The transverse-field Ising model on a triangulated polyhedron with 11 vertices, at Γ = 4

With Pauli matrices on 11 sites, H = C − Γ Σ Xᵢ and C = Σ J ZᵢZⱼ over 27 bonds:
J = 2 on 1–8, 2–4, 2–5, 3–8, 4–11, 5–11, 6–8, 7–8, 8–9, 8–10
J = −1 on the path 1–2–…–7, 1–3, 1–6, 2–6, 3–9, 4–9, 5–7, 7–10, 7–11, 9–10, 9–11, 10–11
Bound the lowest energy E₀.

Bounds are rounded outwards (lower ones down, upper ones up), and the values g(b) are rounded down before they are summed. Errors come from the printed bounds.

C is least, −29, in 2 configurations, such as {4,5,8} down, which frustrates 3–4, 4–9, 5–6, 5–7. So −29 − 11×4 = −73 ≤ E₀ ≤ −44, the energy with every X = 1. Give each site half of its bonds' energy, of size at most ½Σ|J|. Xᵢ anticommutes with that, so E₀ ≥ −2×√(4² + 2.5²) − 4×√(4² + 3²) − 4×√(4² + 3.5²) − √(4² + 6²) ≥ −57.906.

No off-diagonal element is positive, so E₀ ≥ min Hψ/ψ over configurations, for any ψ > 0 (Barta). Take ψ = r^(C/2) with r = 0.892. If flipping site i raises C by 2bᵢ, then Hψ/ψ = Σ g(bᵢ) with g(b) = −b/2 − 4×0.892ᵇ, which is at least −7.015 at b = 12, −5.604 at 8, −5.298 at 7, −5.015 at 6, −4.759 at 5, −4.533 at 4, −4.339 at 3, −4.183 at 2, −4.068 at 1, −4 at 0, −3.985 at −1, −4.028 at −2, −4.136 at −3, −4.319 at −4, −4.584 at −5, −4.941 at −6, −5.403 at −7, −5.981 at −8, −9.765 at −12. The worst configuration at 8 of the 26 values of C:
C | configurations | down spins of the worst | Hψ/ψ
−29 | 2 | {4,5,8} | g(12) + 2g(7) + 2g(5) + 4g(4) + 2g(3) ≥ −53.939
−25 | 2 | {1,3…7,9,10} | g(12) + 2g(7) + 4g(4) + 2g(3) + 2g(1) ≥ −52.557
−23 | 8 | {4,8} | g(12) + 2g(6) + 2g(5) + 2g(4) + 2g(3) + g(1) + g(−3) ≥ −52.511
−11 | 92 | {1,3,4,6,7,9,10} | g(12) + g(5) + 2g(4) + 2g(3) + 2g(2) + 2g(−3) + g(−7) ≥ −51.559
−5 | 156 | {4,5} | 2g(7) + 2g(3) + 2g(1) + 4g(0) + g(−12) ≥ −53.175
−1 | 200 | {1,3…10} | 2g(7) + 2g(1) + 4g(0) + 2g(−1) + g(−12) ≥ −52.467
7 | 186 | {2,4} | g(3) + g(2) + 2g(1) + 2g(0) + g(−1) + g(−2) + 2g(−3) + g(−12) ≥ −50.708
23 | 2 | {1,3,6…10} | 2g(−1) + 4g(−2) + 2g(−5) + 2g(−7) + g(−12) ≥ −53.821
The other 18 values of C give at least −52.545, so Barta's bound is E₀ ≥ −53.939.

The eigenvector certifies −48.81930 ≤ E₀ ≤ −48.81929. It has mean X ≈ 0.85, and weight ≈ 0.057 on the 2 minima of C. Optimized Barta and Rayleigh bounds, with sizes counted after symmetry, and errors from that upper end relative to the 4.81929 that it gains below −44:
  log ψ ∝ C (1 parameter): −53.909 (106%) and −48.588 (4.8%)
  a weight per bond (9 parameters): −51.303 (52%) and −48.655 (3.4%)
  + ZᵢZⱼ at distance 2 (19 parameters): −49.965 (24%) and −48.798 (0.44%)
  + all ZᵢZⱼ (20 parameters): −49.700 (18%) and −48.800 (0.40%)
  + any function of each bᵢ (40 parameters, 0.1 s): −49.018 (4.1%) and −48.8177 (0.033%)
Minimizing ⟨H⟩ subject only to ⟨O†O⟩ ≥ 0 needs no enumeration. It gives −49.401 (12%; 65 moments) with O spanned by 1 and single Paulis, −49.401 (12%; 195 moments) with bond ZZ too and −48.849 (0.62%; 1591 moments, 2 s) with all bond strings.

The two simple lower bounds at other fields, each retuned, with wC shared out among the sites and the rest bounded by C's minimum:
Γ | w | anticommutation ≥ | r | Barta ≥ | E₀ ≤
0.25 | 0.1 | −30.74 | 0.687 | −29.51 | −29.07
1 | 0.4 | −35.96 | 0.778 | −32.38 | −30.21
3 | 1 | −49.93 | 0.8665 | −45.34 | −40.21
10 | 1 | −116.42 | 0.9516 | −114.29 | −111.56